Two atoms in a one-dimensional trap with a point barrier

Atoms A and B of masses 6 and 1 move on a continuous line, each in a harmonic trap with ħ = ω = 1, at whose centre sits a fixed point barrier C. Pairs repel by gδ(x − x′), with g(AB) = 0.5, g(AC) = 2 and g(BC) = 2. E is the second level of even parity.

Bounds are rounded outwards (lower ones down, upper ones up). Gaps come from the printed numbers.

In mass-scaled coordinates this is a plane oscillator, where a pair of reduced mass μ makes a δ line of strength γ = g√μ: 0.5√(6/7) = 0.46291 for AB, 2√6 = 4.8990 for AC and 2√1 = 2.0000 for BC. Each ordering fills a wedge of angle φ, with cos²φ = (6/7) × 6/6² = 1/7 (67.792°) for BAC, cos²φ = (6/7) × 1/1² = 6/7 (22.208°) for ABC and φ = 90° for ACB. Free levels are 1, 3, 3, 3, 5, 5, 5, 5, …, and hard cores on all three pairs give 1 + 180°/67.792° in BAC, so 3 ≤ E ≤ 3.656.

In the free states with (2, 0), (1, 1) and (0, 2) quanta along and across AB, √π V = 0.46291 × [[1, 0, 0], [0, 0, 0], [0, 0, 1/2]] + 4.8990 × [[19/49, −0.1414, 9/49], [−0.1414, 18/49, 0.3888], [9/49, 0.3888, 73/98]] + 2.0000 × [[73/98, −0.3888, 9/49], [−0.3888, 18/49, 0.1414], [9/49, 0.1414, 19/49]] ≈ [[3.852, −1.470, 1.267], [−1.470, 2.534, 2.188], [1.267, 2.188, 4.656]], with eigenvalues 0.162, 4.795 and 6.085, so first order estimates 3 + 0.162/√π = 3.091.

Weinstein weakens each line by letting it act on only n Hermite modes. With G their free resolvent, each negative eigenvalue of 1/γ + G(ε) is a level lifted above ε. Take ε = 3.02 and the mode exp(−x²/2), which leaves 2.52 for the motion across. On one line G = Γ(−1.01)/2Γ(−0.51) = −14.0459. Between lines √π G = Σⱼ C(2j, j) 4⁻ʲ cos²ʲφ/(2j + 1 − ε):
AB and AC: −1/2.02 − (1/14)/0.02 + (3/392)/1.98 + (5/5488)/3.98 + 0.000114/5.98 + …, so the whole series gives G = −2.2919
AB and BC: −1/2.02 − (3/7)/0.02 + (27/98)/1.98 + (135/686)/3.98 + (405/2744)/5.98 + …, so G = −12.2234
AC and BC: −1/2.02, so G = −0.2793.
On AB, AC and BC, 1/γ + G = [[2.1602 − 14.0459, −2.2919, −12.2234], [−2.2919, 0.2041 − 14.0459, −0.2793], [−12.2234, −0.2793, 0.5000 − 14.0459]], with eigenvalues −25.2, −13.7 and −0.300. Of four free levels under 3.02, one can stay, so E ≥ 3.02. At 3.07, [[−1.800, −0.846, −3.578], [−0.846, −3.756, −0.273], [−3.578, −0.273, −3.460]] lifts two of four, too few.

Rayleigh–Ritz with polynomials in each wedge's polar coordinates gives upper bounds. Gaps are relative to the shift from 3, about 0.0910.
n | trial functions | lower | upper | gap | time
1 | 7 | 3.02 | 3.65 | 692% | 0.14 s
2 | 19 | 3.0901 | 3.0994 | 10% | 0.17 s
4 | 61 | 3.09091 | 3.09106 | 0.16% | 0.25 s
8 | 127 | 3.091014 | 3.091047 | 0.036% | 0.50 s
16 | 271 | 3.0910372 | 3.0910462 | 0.0099% | 1.3 s
32 | 433 | 3.0910434 | 3.0910462 | 0.0031% | 3.8 s
So 3.0910434 ≤ E ≤ 3.0910462. Eight modes give 3.000 without AB (whose trial ⟨V⟩ is 0.084), 3.066 without AC (whose trial ⟨V⟩ is 0.009) and 3.088 without BC (whose trial ⟨V⟩ is 0.002).

The same methods enclose the other low levels of this symmetry.
level | free | bounds (lower at n = 8) | all cores hard
lowest | 1 | [2.4934, 2.4950] | 1 + 180°/90.000° ≈ 3.000 in ACB
third | 3 | [4.3126, 4.3142] | 3 + 180°/90.000° ≈ 5.000 in ACB
fourth | 3 | [4.4006, 4.4034] | 1 + 360°/90.000° ≈ 5.000 in ACB
fifth | 5 | [5.072032, 5.072076] | 3 + 180°/67.792° ≈ 5.655 in BAC
sixth | 5 | [5.161044, 5.161071] | 1 + 360°/67.792° ≈ 6.310 in BAC

Scaling all couplings:
g(AB), g(AC), g(BC) | lower at n = 16 | upper
0.05, 0.2, 0.2 | 3.0090829 | 3.0090830
0.25, 1, 1 | 3.0448933 | 3.0448946
1, 4, 4 | 3.186677 | 3.186716
5, 20, 20 | 3.492962 | 3.492991